Choosing moments to bound the energy of a pentagonal prism in the Hubbard model

The 10 sites have one orbital each, and the 15 bonds are 1–2–3–4–5, 6–7–8–9–10, 1–5, 1–6, 2–7, 3–8, 4–9, 5–10 and 6–10. The Hamiltonian is H = −t Σ hᵢⱼ + U Σ nᵢ↑nᵢ↓, where hᵢⱼ = Σσ (c†ᵢσ cⱼσ + h.c.) hops along a bond. Here t = 1 and U = 3, so energies are in units of t.

E₀ is the lowest energy of this finite lattice model with nine electrons. Which of 10 families of constraints raise a lower bound on it most cheaply?

Bounds are rounded outwards (lower ones down, upper ones up), and in the table of candidates, shares between 1.5% and 2% are rounded down. Unless stated otherwise, gaps and percentages come from the printed numbers.

The one-electron levels are −3, −1.618 (twice), −1, 0.382 (twice), 0.618 (twice) and 2.618 (twice), so nine free electrons leave an open shell, with one in the two orbitals at 0.382, at a total of −14.09. With the interaction, the best determinant found gives E₀ ≤ −8.288, and a Lanczos vector of spin 1/2 over 52,920 determinants gives E₀ ≤ −9.376. Their difference, 1.088, serves as the correlation energy.

A ground state chosen with total Sᶻ = ½ makes the matrix ⟨A†B⟩ positive semidefinite for A, B in any list of operators, and has ⟨A†(Σnᵢ − 9)⟩ = ⟨A†(Sᶻ − ½)⟩ = 0, so the least ⟨H⟩ under these conditions is a lower bound. The first list has 1, cᵢσ, nᵢ, nᵢ↑nᵢ↓, cᵢ↑cᵢ↓, the spins Sᵢ and their adjoints. Averaging over the 20 permutations of the sites that preserve H leaves 53 unknown moments, and the bound is −14.091, which up to rounding is no better than dropping the interaction. No state has the optimal moments found. They make site 1 empty, single and double with probabilities p₀ = 0.100, p₁ = 0.900 and p₂ = 0.000, for which Cauchy–Schwarz limits √(⟨h₁₂⟩² + ⟨h₁₅⟩² + ⟨h₁₆⟩²) to √(8p₁)(√p₀ + √p₂) = 0.85, yet they have √(1.109² + 1.109² + 0.600²) = 1.68.

At site 1 the equations of motion are
  [c₁↑, H] = −c₂↑ − c₅↑ − c₆↑ + 3n₁↓c₁↑,
  [n₁↓c₁↑, H] = 3n₁↓c₁↑ − (n₁↓c₂↑ − S⁻₁c₂↓ + c†₂↓c₁↑c₁↓) − (n₁↓c₅↑ − S⁻₁c₅↓ + c†₅↓c₁↑c₁↓) − (n₁↓c₆↑ − S⁻₁c₆↓ + c†₆↓c₁↑c₁↓).
They suggest some of these 10 candidates, each taken together with adjoints, spin-rotated images and i ↔ j:
- Hubbard operators: nᵢ↓cᵢ↑ on the 10 sites
- singlet pairs: cᵢ↑cⱼ↓ − cᵢ↓cⱼ↑ on the 15 bonds
- triplet pairs: cᵢ↑cⱼ↑ on the 15 bonds
- spin-dressed electrons: Sᶻᵢcⱼ↑ + S⁻ᵢcⱼ↓ on the 15 bonds
- pair-dressed holes: c†ⱼ↓cᵢ↑cᵢ↓ on the 15 bonds
- exchange operators: Sᵢ·Sⱼ on the 15 bonds
- spin twists: Sᵢ×Sⱼ on the 15 bonds
- distant spin dressings: Sᶻᵢcₖ↑ + S⁻ᵢcₖ↓ on the 20 pairs i, k two bonds apart
- distant charge dressings: nᵢcₖ↑ on the 20 pairs i, k two bonds apart
- three-site density matrices: ρ ⪰ 0 on the 30 connected triples

Each round tries every candidate left. The table gives the share of the remaining gap that it closes, and in brackets the moments that it adds. Of those that close at least 2% and a third of the round's largest share, the best per added moment is kept. A row ends when its family is kept. We stop after six rounds. Figures for sets whose bounds aren't printed use unrounded values.

candidate | round 1 | round 2 | round 3 | round 4 | round 5 | round 6
Hubbard operators | 74% (20)
singlet pairs | 19% (19) | 0% (17) | 0% (17) | 0% (17) | 4% (12)
triplet pairs | 0% (34) | 0% (32) | 0% (32) | 0% (32) | 1% (25) | <0.1% (31)
spin-dressed electrons | 0% (90) | 46% (106)
pair-dressed holes | 26% (79) | 2% (99) | 3% (166) | 3% (242)
exchange operators | 0% (31) | 0% (31) | 0% (31) | 0% (23) | <0.1% (23) | <0.1% (23)
spin twists | 0% (25) | 0% (25) | 1% (23) | 0% (20) | <0.1% (20) | <0.1% (20)
distant spin dressings | 0% (137) | 40% (158) | 36% (260)
distant charge dressings | 0% (127) | 9% (145) | 3% (245) | 3% (327) | 6% (400) | 4% (400)
three-site density matrices | 43% (277) | 4% (261) | 6% (221) | 1.5% (200) | 7% (162) | 3% (162)

round | added | moments | largest block | seconds for the kept set | E₀ ≥ | gap/correlation energy
1 | Hubbard operators | 73 | 9 | 0.05 | −10.583 | 111%
2 | spin-dressed electrons | 179 | 14 | 0.3 | −10.024 | 60%
3 | distant spin dressings | 439 | 24 | 0.7 | −9.793 | 38%
4 | pair-dressed holes | 681 | 32 | 2.0 | −9.782 | 37%
5 | singlet pairs | 693 | 32 | 2.3 | −9.766 | 36%
6 | three-site density matrices | 855 | 32 | 2.9 | −9.755 | 35%

The spin-dressed electrons work together with the Hubbard operators: they raise the bound by under 0.001 in round 1, but by 0.559 in round 2. Once the Hubbard operators are in, the gain from three-site density matrices falls from 2.034 to 0.045. Leaving one family out of the final set multiplies its gap by 2.6 (Hubbard operators), 1.71 (spin-dressed electrons), 1.48 (distant spin dressings), 1.08 (pair-dressed holes), 1.00 (singlet pairs) and 1.03 (three-site density matrices).

Here are some uncertified moments of the optima found, beside the symmetry-averaged trial state's. Spin correlations are left out where the energy needn't fix them yet.

moment | round 1 | round 2 | round 6 | trial state
⟨n₁↑n₁↓⟩ | 0.075 | 0.093 | 0.101 | 0.116
⟨h₁₂⟩ | 0.919 | 0.945 | 0.967 | 0.988
⟨h₁₆⟩ | 0.731 | 0.675 | 0.622 | 0.594
⟨S₁·S₂⟩ | – | −0.232 | −0.204 | −0.181
⟨S₁·S₆⟩ | – | −0.146 | −0.089 | −0.062

With the multipliers checked in interval arithmetic, the families kept give −9.755 ≤ E₀ ≤ −9.376. For other values of U, here is the bracket with the first list and Hubbard operators, and the share of it that one more family closes.

U | −8 | −2 | 1 | 2 | 4 | 8 | 16
E₀ ≤ | −37.900 | −18.659 | −12.234 | −10.666 | −8.339 | −5.935 | −4.308
E₀ ≥ | −40.265 | −19.437 | −12.525 | −11.434 | −9.910 | −8.287 | −7.000
singlet pairs | 0% | 0% | 0% | 0% | 0% | 0% | 0%
triplet pairs | 0% | 0% | 0% | 0% | 0% | 0% | 0%
spin-dressed electrons | 7% | 9% | 45% | 47% | 46% | 46% | 49%
pair-dressed holes | 11% | 9% | 8% | 3% | 1% | 1% | 1%
exchange operators | 0% | 0% | 0% | 0% | 0% | 0% | 0%
spin twists | 0% | 0% | 0% | 0% | 0% | 0% | 0%
distant spin dressings | 10% | 20% | 48% | 42% | 39% | 41% | 40%
distant charge dressings | 20% | 19% | 14% | 11% | 8% | 7% | 10%
three-site density matrices | 18% | 3% | 1% | 3% | 5% | 17% | 41%